Anticommuting sets for six Pauli strings on two qubits

Each site has a spin ½ with Pauli matrices X, Y, Z, and a string is a product of these. Enclose the lowest eigenvalue E₀ of
  (a) H = X₁ + 2Z₂ − X₁X₂ + X₁Z₂ − 2Z₁Z₂ + 3Z₁Y₂
  (b) H = −X₁ − 2Z₂ + X₁X₂ − 2X₁Z₂ − 2Z₁Z₂ + 3Z₁Y₂
  (c) H = X₁ − Z₂ − 3X₁X₂ + 2X₁Z₂ − Z₁Z₂ + 3Z₁Y₂

Bounds are rounded outwards (lower ones down, upper ones up). Percentages come from the rounded numbers as printed.

(a) Giving each term its own lowest eigenvalue, E₀ ≥ −10. These terms anticommute:
  X₁ with Z₁Z₂, Z₁Y₂
  Z₂ with X₁X₂, Z₁Y₂
  X₁X₂ with X₁Z₂
  X₁Z₂ with Z₁Z₂
  Z₁Z₂ with Z₁Y₂
A sum Σ aP of mutually anticommuting strings squares to Σ a², so it is at least −√(Σ a²). Splitting the terms into such groups,
  X₁ − 2Z₁Z₂ + 3Z₁Y₂ ≥ −√(1 + 4 + 9) = −√14
  −X₁X₂ + 2Z₂ ≥ −√(1 + 4) = −√5
  X₁Z₂ ≥ −1
and E₀ ≥ −1 − √5 − √14 ≥ −6.9778.

Putting a = ⟨P⟩ gives Σ⟨P⟩² ≤ 1 on any such set. These inequalities can be added with weights, even where the sets overlap. The weighted sets
  2 × {Z₂, X₁X₂}
  3 × {X₁X₂, X₁Z₂}
  1 × {X₁Z₂, Z₁Z₂}
  8 × {X₁, Z₁Z₂, Z₁Y₂}
  6 × {Z₂, Z₁Y₂}
add up to 8⟨X₁⟩² + 8⟨Z₂⟩² + 5⟨X₁X₂⟩² + 4⟨X₁Z₂⟩² + 9⟨Z₁Z₂⟩² + 14⟨Z₁Y₂⟩² ≤ 20. By Cauchy–Schwarz, with each squared coupling divided by its coefficient in that sum,
  ⟨H⟩² ≤ 20·(1/8 + 4/8 + 1/5 + 1/4 + 4/9 + 9/14) = 5449/126,
so E₀ ≥ −6.5762.

For an upper bound, take the state (unnormalized, with Z = 1 on ↑):
  (2 + i)|↑↑⟩ + (1 − 2i)|↑↓⟩ − 3i|↓↑⟩ + 7|↓↓⟩ on sites 1 and 2, with ⟨X₁⟩ = 2/17, ⟨Z₂⟩ = −10/17, ⟨X₁X₂⟩ = ⟨Z₁Z₂⟩ = 10/17, ⟨X₁Z₂⟩ = −5/17, ⟨Z₁Y₂⟩ = −13/17
This gives ⟨H⟩ = 2/17 + 2·(−10/17) − 10/17 − 5/17 − 2·(10/17) + 3·(−13/17) = −92/17 ≤ −5.4117.

Hence −6.5762 ≤ E₀ ≤ −5.4117, a gap of 22% of the trial energy's depth below the spectrum's mean (at 0). Numerically (uncertified) E₀ ≈ −5.4956, so the lower bound has 93% of the slack. In the numerical ground state the sets have Σ⟨P⟩² ≈ 0.71, 0.48, 0.53, 0.96, 0.81. Equality in the bound would need, among other things, ⟨X₁Z₂⟩ ≈ −0.76, ⟨Z₂⟩ ≈ −0.76 and ⟨X₁⟩ ≈ −0.38, where that state has −0.27, −0.56 and −0.004.

(b) Term by term, E₀ ≥ −11. Grouping the terms,
  −X₁ − 2Z₁Z₂ + 3Z₁Y₂ ≥ −√(1 + 4 + 9) = −√14
  X₁X₂ − 2Z₂ ≥ −√(1 + 4) = −√5
  −2X₁Z₂ ≥ −2
and E₀ ≥ −2 − √5 − √14 ≥ −7.9778.

The weighted sets
  3 × {X₁X₂, X₁Z₂}
  2 × {X₁Z₂, Z₁Z₂}
  4 × {X₁, Z₁Z₂, Z₁Y₂}
  5 × {Z₂, Z₁Y₂}
add up to 4⟨X₁⟩² + 5⟨Z₂⟩² + 3⟨X₁X₂⟩² + 5⟨X₁Z₂⟩² + 6⟨Z₁Z₂⟩² + 9⟨Z₁Y₂⟩² ≤ 14. By Cauchy–Schwarz,
  ⟨H⟩² ≤ 14·(1/4 + 4/5 + 1/3 + 4/5 + 4/6 + 9/9) = 539/10,
so E₀ ≥ −7.3417.

For an upper bound, take the state:
  7|↑↑⟩ − 2i|↑↓⟩ + (4 + i)|↓↑⟩ + (−1 + 2i)|↓↓⟩ on sites 1 and 2, with ⟨X₁⟩ = 16/25, ⟨Z₂⟩ = 19/25, ⟨X₁X₂⟩ = −6/25, ⟨X₁Z₂⟩ = 64/75, ⟨Z₁Y₂⟩ = −46/75, ⟨Z₁Z₂⟩ = 11/25
This gives ⟨H⟩ = −16/25 − 2·(19/25) − 6/25 − 2·(64/75) − 2·(11/25) + 3·(−46/75) = −512/75 ≤ −6.8266.

Hence −7.3417 ≤ E₀ ≤ −6.8266, a gap of 7.5% of the trial energy's depth below the spectrum's mean (at 0). Numerically E₀ ≈ −6.8610, so the lower bound has 93% of the slack. In the ground state the sets have Σ⟨P⟩² ≈ 0.81, 0.89, 0.99, 0.93. Equality in the bound would need, among other things, ⟨Z₁Z₂⟩ ≈ 0.64, ⟨X₁X₂⟩ ≈ −0.64 and ⟨Z₂⟩ ≈ 0.76, where that state has 0.43, −0.33 and 0.71.

(c) Term by term, E₀ ≥ −11. Grouping the terms,
  X₁ − Z₁Z₂ + 3Z₁Y₂ ≥ −√(1 + 1 + 9) = −√11
  −3X₁X₂ + 2X₁Z₂ ≥ −√(9 + 4) = −√13
  −Z₂ ≥ −1
and E₀ ≥ −1 − √11 − √13 ≥ −7.9222.

The weighted sets
  1 × {Z₂, X₁X₂}
  8 × {X₁X₂, X₁Z₂}
  6 × {X₁, Z₁Z₂, Z₁Y₂}
  3 × {Z₂, Z₁Y₂}
add up to 6⟨X₁⟩² + 4⟨Z₂⟩² + 9⟨X₁X₂⟩² + 8⟨X₁Z₂⟩² + 6⟨Z₁Z₂⟩² + 9⟨Z₁Y₂⟩² ≤ 18. By Cauchy–Schwarz,
  ⟨H⟩² ≤ 18·(1/6 + 1/4 + 9/9 + 4/8 + 1/6 + 9/9) = 111/2,
so E₀ ≥ −√222/2 ≥ −7.4499.

For an upper bound, take the state:
  6|↑↑⟩ + (−1 − 3i)|↑↓⟩ + (−4 − 3i)|↓↑⟩ + (4 − 2i)|↓↓⟩ on sites 1 and 2, with ⟨X₁⟩ = −44/91, ⟨Z₂⟩ = 31/91, ⟨X₁X₂⟩ = 74/91, ⟨X₁Z₂⟩ = −4/7, ⟨Z₁Y₂⟩ = −76/91, ⟨Z₁Z₂⟩ = 3/13
This gives ⟨H⟩ = −44/91 − 31/91 − 3·(74/91) + 2·(−4/7) − 3/13 + 3·(−76/91) = −50/7 ≤ −7.1428.

Hence −7.4499 ≤ E₀ ≤ −7.1428, a gap of 4.3% of the trial energy's depth below the spectrum's mean (at 0). Numerically E₀ ≈ −7.1663, so the lower bound has 92% of the slack. In the ground state the sets have Σ⟨P⟩² ≈ 0.75, 0.98, 0.99, 0.85. Equality in the bound would need, among other things, ⟨Z₂⟩ ≈ 0.60, ⟨Z₁Z₂⟩ ≈ 0.40 and ⟨X₁X₂⟩ ≈ 0.81, where that state has 0.36, 0.25 and 0.78.